Quantum Max Cut on an elongated square pyramid, with weights

On 9 qubits, hᵢⱼ = (1 − SWAPᵢⱼ)/2 projects on a singlet. Bound the top eigenvalue λ of Σ w hᵢⱼ over the 16 edges:
w = 3 on 5–6, 5–8, 6–7, 7–8
w = 2 on 1–5, 2–6, 3–7, 4–8
w = 1 on 1–2, 1–4, 1–9, 2–3, 2–9, 3–4, 3–9, 4–9

Bounds are rounded outwards (lower ones down, upper ones up). Percentages come from the printed bounds, and the share of λ that the matching achieves is rounded down.

Any state's score bounds λ from below. A maximum cut, {1,3,6,8,9} | {2,4,5,7}, misses 1–9, 3–9, and scores 26/2 as a product state. Singlets on the matching 1–2, 3–4, 5–8, 6–7 leave 1/4 on the other edges, and score 8 + 20/4 = 13.

From above, a star of d edges has Σh ≤ (d+1)/2, so the positive parts of 2⟨h⟩ − 1 form a fractional matching. Its dual, yᵢ + yⱼ ≥ w with y = 3/2 on {5,6,7,8} and 1/2 on {1,2,3,4,9}, gives λ ≤ (28 + 8.5)/2 = 18.25.

Squares of Hermitian operators are nonnegative, and expand by h² = h and {hᵢⱼ, hᵢₖ} = (hᵢⱼ + hᵢₖ − hⱼₖ)/2. Images are under the 8 symmetries generated by (2 4)(6 8) and (1 2)(3 4)(5 6)(7 8).
  (5 − 2(h₁₂ + h₁₄ + h₁₅) − 3h₁₉)² = 25 − 9(h₁₂ + h₁₄ + h₁₅) − 12h₁₉ − 2(h₂₄ + h₂₅ + h₄₅) − 3(h₂₉ + h₄₉ + h₅₉), weight 2, 4 images
  (2 − (h₁₅ + h₅₆ + h₅₈))² = 4 − 2(h₁₅ + h₅₆ + h₅₈) − 0.5(h₁₆ + h₁₈ + h₆₈), weight 27, 4 images
The weighted sum is ≥ 0, with constant 4×2×25 + 4×27×4 = 632. Dropping non-edges, each coefficient of −h should reach 36w:
  1–2, 1–4, 2–3, 3–4: 2×2×9 = 36
  1–5, 2–6, 3–7, 4–8: 2×9 + 27×2 = 72
  1–9, 2–9, 3–9, 4–9: 2×12 + 2×2×3 = 36
  5–6, 5–8, 6–7, 7–8: 2×27×2 = 108
So λ ≤ 632/36 < 17.5556.

Diagonalization certifies 16.68032 ≤ λ ≤ 16.68033. Measured from the lower end, the stars are 9.4% off and these squares 5.2%. At level k of a hierarchy, a semidefinite program finds the best sum of squares of degree-k polynomials in Paulis or swaps:
  Pauli level 1 (9 moments): λ ≤ 25.2619, 51% off
  swap level 1 (73 moments): λ ≤ 16.9125, 1.4% off
  Pauli level 2 (73 moments): λ ≤ 16.8018, 0.73% off
  swap level 1 plus products of two edges (245 moments, 0.3 s): λ ≤ 16.68033, <0.001% off

Uncertified ⟨h⟩ at swap level 1 (in brackets, the top eigenstate), for one edge of each symmetry class: 0.61 (0.65) on 1–2, 0.66 (0.66) on 1–5, 0.35 (0.27) on 1–9, 0.65 (0.65) on 5–6. The relaxation puts 12.157 on the 36 pairs within {1…9}, where a total spin ≥ 1/2 allows (9 − 1)(9 + 3)/8 = 12. That constraint alone gives 16.8101, closing 44% of the gap.

Total spin 9/2 scores 0. For each lower total spin S, the top eigenvalue, and its bound from swap level 1 with ⟨hS²⟩ = S(S+1)⟨h⟩ imposed:
  S = 7/2, irrep [8,1], dimension 9 − 1 = 8: x/2 ≈ 7.266, where x² − 21x + 94 = 0; bound 7.266
  S = 5/2, irrep [7,2], dimension 36 − 9 = 27: 12.050; bound 12.197
  S = 3/2, irrep [6,3], dimension 84 − 36 = 48: 14.985; bound 15.180
  S = 1/2, irrep [5,4], dimension 126 − 84 = 42: 16.680; bound 16.811
Only S = 1/2 has a bound reaching λ.

By the printed squares alone, the matching achieves 13/17.5556 ≥ 74.0% of λ. With an integral matching the star formula would read (28 + 8)/2 = 18, and the squares prove that too.